Rotational levels of ⁸⁵Rb¹⁴N up to J = 80

For the ³Σ⁻ state of ⁸⁵Rb¹⁴N, with electron spin ignored, let ρ = r/(2.775 Å) > 0 be the scaled bond length and z = 1 − 1/ρ. At rotational quantum number J, in cm⁻¹,

H_J = 0.1821(−d²/dρ² + J(J + 1)/ρ²) + V, V = 85200z² − 136000z³ − 48000z⁴ − 74000z⁵ + 1600000z⁶.

The constant B = 0.1821 belongs to the reduced mass 12.021 u. V was fitted to B3LYP/def2-TZVPP energies from 2.42 to 3.47 Å (rms error 1 cm⁻¹ about its unrounded minimum) and made to keep a single well outside that range; the rounded numbers define H_J.

Bound the lowest eigenvalue E(J) for J ≤ 80, and the rotational constant B₀ = 0.1821⟨1/ρ²⟩ of the J = 0 state. All claims are about this model, not about experiment.

Bounds, including the coefficients of linear ones, the range of B₀'s percentage change and any figure marked "at least", are rounded outwards (lower ones down, upper ones up). Gaps and percentages come from the printed numbers.

By Sturm's theorem V ≥ 51140(z − 0.0005)² − 0.04 for all z < 1. The right side is Kratzer's potential, 51140/ρ² − 102228.9/ρ + 51088.83. Its 1/ρ² term joins the centrifugal one, leaving a Coulomb problem at any J. With g = 51140/0.1821 = 280834.706 and n = ½ + √(g + (J + ½)²),

E(J) ≥ 51140·0.9995²·(1 − g/n²) − 0.04.

At J = 0, n = 530.438634 and E ≥ 96.2; at J = 80, n = 536.517683 and E ≥ 1245.2. The curve 50700z², also under V and with its own g = 278418.451, gives a lower bound β on the next level when n is raised by 1.

Trial functions ρ^p exp(−bρ) have rational moments. For J = 0 take p = 682.2 and b = 680, so that (1364.4 − k)⟨zᵏ⁺¹⟩ = (4.4 − 2k)⟨zᵏ⟩ + k⟨zᵏ⁻¹⟩ and ⟨z⟩ = 0.00322, ⟨z²⟩ = 0.00073914, ⟨z³⟩ = 4.95×10⁻⁶, ⟨z⁴⟩ = 1.62×10⁻⁶, ⟨z⁵⟩ = 1.03×10⁻⁸ and ⟨z⁶⟩ = 5.93×10⁻⁹. The kinetic energy is 0.1821·680²/1363.4 = 61.760 and ⟨V⟩ = 62.974 − 0.673 − 0.078 − 0.001 + 0.009. The sum ε, rounded up below, is an upper bound, and with the variance σ² Temple's lower bound is ε − σ²/(β − ε).

J | Kratzer's bound | p | b | ε | σ² | β | Temple's bound
0 | 96.2 | 682.2 | 680 | 124.00 | 44.0 | 287 | 123.72
20 | 172.3 | 680.8 | 678 | 199.97 | 44.2 | 362.7 | 199.69
40 | 392.0 | 676.6 | 672 | 419.88 | 44.6 | 581.4 | 419.59
60 | 751.6 | 671.5 | 664 | 781.39 | 44.7 | 939.3 | 781.10
80 | 1245.2 | 661.6 | 650 | 1280.65 | 45.7 | 1430.5 | 1280.33

At J = 80 the gap between the bounds, relative to the rotational energy 1157, is 3.1% with Kratzer's curve (200 ms) and 0.028% with Temple's (70 ms, given β). Mixing in the powers ρ^(p−2) to ρ^(p+2) gives [1280.57645, 1280.57695], or 4.3×10⁻⁵% (4 ms, given β, p and b), and with ρ^(p−4) to ρ^(p+4) the gap is 1.7×10⁻⁷% (6 ms). Those nine functions give 123.932301 ≤ E(0) ≤ 123.932303, 199.907301 ≤ E(20) ≤ 199.907303, 419.810295 ≤ E(40) ≤ 419.810296, 781.326554 ≤ E(60) ≤ 781.326556 and 1280.576890 ≤ E(80) ≤ 1280.576892.

H_J is linear in λ = J(J + 1), so E is a minimum of linear functions and concave in λ. It lies above the chord from λ = 0 to 6480, and below the line given by the J = 0 trial function, whose ⟨1/ρ²⟩ is 1360²/(1364.4·1363.4). For all 81 values of J at once,

123.932 + 0.178494λ ≤ E(J) ≤ 124 + 0.181061λ.

At J = 40 (λ = 1640) this reads 416.66216 ≤ E ≤ 420.94004. The chord loses 3.1 there, against 28 for Kratzer's curve.

B₀ is the slope at λ = 0, so it lies between the slopes of the chords on either side. The operator is just as well defined for the unphysical λ = ±¼. Thirteen functions give E ≥ 123.887038101 at λ = −¼, E ≤ 123.932302511 at 0 and E ≥ 123.977566870 at ¼, so 0.18105743 ≤ B₀ ≤ 0.18105764. Zero-point motion thus changes the rotational constant of ⁸⁵Rb¹⁴N by −0.5726% to −0.5724%. Dunham's first-order estimate, with ω = 2√(0.1821·85200) and a₁ = −136000/85200 − 2, is B + 3B²(1 + a₁)/ω = 0.18106323, too high by at least 5.5×10⁻⁶.

Concavity also makes the rigid rotor E(0) + B₀λ an upper bound. Its certified excess, beside the usual centrifugal estimate (0.1821²/85200)λ², is:

J | excess | estimate
20 | [0.069118, 0.069211] | 0.068656
40 | [1.05619, 1.05654] | 1.04681
60 | [5.27593, 5.27672] | 5.2137
80 | [16.6075, 16.6090] | 16.343

At J = 80 the estimate is too low by at least 0.26.

Gaps and ratios use the printed bounds unless stated. Intermediate decimals and uncertified values are each rounded from full precision.